Partition function of an Ising antiferromagnet on a wheel of 9 spokes

Spins σ = ±1 on sites a to j have H = −ΣJσσ′ over 18 bonds.
J = −1: ad, ae, af, ai, aj, bj, cd, de, gh, hi, ij
J = −2: ab, ac, ag, ah, bc, ef, fg
Bound ln Z at kT = 3.

Bounds are rounded outwards (lower ones down, upper ones up), and the gaps between them come from the printed numbers.

As a trial state, keep only the tree ag, ah, bc, bj, cd, de, ef, fg, ij. Correlations multiply along it, with t₁ = tanh(1/3) = 0.3215 and t₂ = tanh(2/3) = 0.5828, so the other bonds' J⟨σσ⟩ are: ab via gfedc, −2t₁²t₂⁴; ac via gfed, 2t₁²t₂³; ad via gfe, −t₁t₂³; ae via gf, t₂³; af via g, −t₂²; ai via gfedcbj, −t₁⁴t₂⁴; aj via gfedcb, t₁³t₂⁴; gh via a, −t₂²; hi via agfedcbj, t₁⁴t₂⁵. Gibbs–Bogoliubov adds (−2t₂² + t₂³ − t₁t₂³ + 2t₁²t₂³ − 2t₁²t₂⁴ + t₁³t₂⁴ − t₁⁴t₂⁴ + t₁⁴t₂⁵)/T to 10 ln 2 + 5 ln cosh(2/3) + 4 ln cosh(1/3), so ln Z ≥ 8.012. Retuning the tree's correlations gives 8.053, with ag moving most, to −0.39.

If a random tree contains each bond with probability ρ, then H is the mean of tree models with couplings J/ρ, and convexity bounds ln Z from above. With the two trees
ac, ad, ai, bj, de, ef, fg, gh, ij
ab, ae, af, ag, ah, aj, bc, cd, hi
equally likely, ln Z ≤ 10 ln 2 + (7/2) ln cosh(4/3) + (11/2) ln cosh(2/3) ≤ 10.549. Weighting all spanning trees by Π|J| makes ρ = |J| times the effective resistance: it runs from about 0.33 on af to about 0.68 on ef. The unrounded values give 10.436.

Any n sites can hold Σρ ≤ n − 1, and within that limit the best ρ evens out |J|/ρ. Taking the densest part each time, and then contracting it, gives ab, ac, bc, with Σ|J| = 6 for two tree bonds; then ad, ae, af, ag, ah, cd, de, ef, fg, gh, with Σ|J| = 14 for five tree bonds; then ai, aj, bj, hi, ij, with Σ|J| = 5 for two tree bonds. So ln Z ≤ 10 ln 2 + 2 ln cosh(1) + 5 ln cosh(14/15) + 2 ln cosh(5/6) ≤ 10.346, whatever the signs.

Splitting Z by the relative signs of some spins merges them into one, which feels the sum of their fields. Each line bounds one branch's ln Z with its own best ρ, after any constant ΣJσσ′/T among the merged spins.
a = b: field −4c − d − e − f − 2g − 2h − i − 2j; −2/3 + 9 ln 2 + ln cosh(4/3) + 5 ln cosh(14/15) + 2 ln cosh(5/6) ≤ 8.826
a = −b: field −d − e − f − 2g − 2h − i; 2/3 + 9 ln 2 + 4 ln cosh(11/12) + 2 ln cosh(2/3) + 2 ln cosh(1/3) ≤ 8.917
a = b = g: field −4c − d − e − 3f − 3h − i − 2j; −4/3 + 8 ln 2 + ln cosh(4/3) + 4 ln cosh(1) + 2 ln cosh(5/6) ≤ 7.2808
a = b = −g: field −4c − d − e + f − h − i − 2j; 8 ln 2 + ln cosh(4/3) + 3 ln cosh(7/9) + 3 ln cosh(2/3) ≤ 7.7034
a = −b = g: field −d − e − 3f − 3h − i; 8 ln 2 + 3 ln cosh(1) + 2 ln cosh(2/3) + 2 ln cosh(1/3) ≤ 7.3706
a = −b = −g: field −d − e + f − h − i; 4/3 + 8 ln 2 + 3 ln cosh(2/3) + 2 ln cosh(1/2) + 2 ln cosh(1/3) ≤ 7.8503
The table sums Z over these branches and those of further splits, giving each its own retuned tree for the lower bound. The spins are picked greedily for the upper bound, in an untimed search. Gaps are relative to ln Z − 10 ln 2, which by enumeration is 1.466.
spins merged | ln Z ≥ | ln Z ≤ | gap | time
ab | 8.231 | 9.566 | 91% | 0.09 s
abg | 8.308 | 8.965 | 45% | 0.1 s
abge | 8.356 | 8.658 | 21% | 0.2 s
abgei | 8.395 | 8.453 | 4.0% | 0.09 s
abgeic | 8.397 | 8.398 | 0.068% | 0.07 s

Of nine rings of 3 bonds, all are frustrated; of nine rings of 4 bonds, none is frustrated. Enumeration gives the levels −13 (×2), −11 (×24), −9 (×56), −7 (×80), … and ln Z = 8.397. Bethe's choice ρ = 1 gives 8.984, which the bounds already show to be too high. At other temperatures, without branching, ln Z is bounded as follows.
T | tree ≥ | exact | reweighted ≤
12 | 7.01 | 7.05 | 7.18
6 | 7.25 | 7.37 | 7.87
3/2 | 10.75 | 11.34 | 17.59
3/4 | 18.37 | 18.71 | 34.04